An electron in a layer with an electric field: local-energy bounds

In effective atomic units, H = −½ d²/dz² + ½z acts in the 1D continuum region 0 < z < 2, with ψ = 0 on both walls. The electric force is 0.5, towards the left wall. Bound E, the lowest level, from both sides.

Bounds, including intermediate ones, are rounded outwards (lower ones down, upper ones up). Gaps and shortfalls come from the printed numbers.

Since ½z ≥ 0, and the lowest level without it is at least 1.233, E ≥ 1.233.

Put z = 2x and write ψ = f(x). On 0 < x < 1,
  Hf = [−f″ + 8x f]/8.
The boundary conditions are f(0) = 0 and f(1) = 0. If f > 0 inside, E lies between the extremes of the local energy e = Hf/f (Barta). For e to stay finite, f needs f″(0) = 0 and f″(1) = 0.

Degree 4 allows:
  f = x(1 − x)(1 + x − x²) = x − 2x³ + x⁴,
  f′ = 1 − 6x² + 4x³,
  f″ = −12x + 12x²,
  8·Hf = 12x − 4x² − 16x⁴ + 8x⁵,
  e = (3 + 2x + 2x² − 2x³)/(2 + 2x − 2x²).
Expand both polynomials in x^j(1 − x)^(3 − j):
j | numerator | denominator | ratio
0 | 3 | 2 | 1.50
1 | 11 | 8 | 1.38
2 | 15 | 8 | 1.88
3 | 5 | 2 | 2.50
The denominators are positive, so f has no other zero and e is a weighted mean of the ratios. Rows 1 and 3, rounded outwards, prove 1.37 ≤ E ≤ 2.50.

Degree 7 does better:
  f = x(1 − x)(11 + 11x − 14x² − 8x³ + 13x⁴ − 4x⁵) = 11x − 25x³ + 6x⁴ + 21x⁵ − 17x⁶ + 4x⁷,
  f′ = 11 − 75x² + 24x³ + 105x⁴ − 102x⁵ + 28x⁶,
  f″ = −150x + 72x² + 420x³ − 510x⁴ + 168x⁵,
  8·Hf = 150x + 16x² − 420x³ + 310x⁴ − 120x⁵ + 168x⁶ − 136x⁷ + 32x⁸,
  e = (75 + 83x − 127x² + 28x³ − 32x⁴ + 52x⁵ − 16x⁶)/(44 + 44x − 56x² − 32x³ + 52x⁴ − 16x⁵).
Expand both polynomials in x^j(1 − x)^(6 − j):
j | numerator | denominator | ratio
0 | 75 | 44 | 1.7045
1 | 533 | 308 | 1.7305
2 | 1413 | 824 | 1.7148
3 | 1850 | 1064 | 1.7387
4 | 1245 | 720 | 1.7292
5 | 429 | 252 | 1.7024
6 | 63 | 36 | 1.7500
Rows 5 and 6, rounded outwards, prove 1.7023 ≤ E ≤ 1.7500.

The next level is Δ ≈ 3.71 higher. Polynomials fitted to flatten e about a numerical solution's energy, checked exactly, give:
degree | lower | upper | gap/Δ | seconds
6 | 1.680 | 1.777 | 0.026 | 0.009
8 | 1.7235 | 1.7264 | 7.8e-4 | 0.01
10 | 1.724925 | 1.724943 | 4.9e-6 | 0.01
12 | 1.72493353 | 1.72493406 | 1.4e-7 | 0.02

At E ≈ 1.725 the eigenfunction's series begins x − 2.3x³ + 0.667x⁴ + 1.59x⁵, and f/11 begins x − 2.27x³ + 0.545x⁴ + 1.91x⁵. The printed f of degree 7 has ⟨z⟩ ≈ 0.9652, against 0.9650 for the eigenfunction (both uncertified). Its bounds are 0.013 Δ apart, while its mean energy is only 1.7e-7 Δ above E (from unrounded values). The comparison bound falls short of the best upper bound by 0.13 Δ (potential's minimum).

The lowest level of H + gz is concave in g, with slope ⟨z⟩. Local-energy bounds put it above 1.7345800 at g = 0.01, above 1.7152805 at g = −0.01 and below 1.7249338 at g = 0. The two chords give 0.96462 ≤ ⟨z⟩ ≤ 0.96533.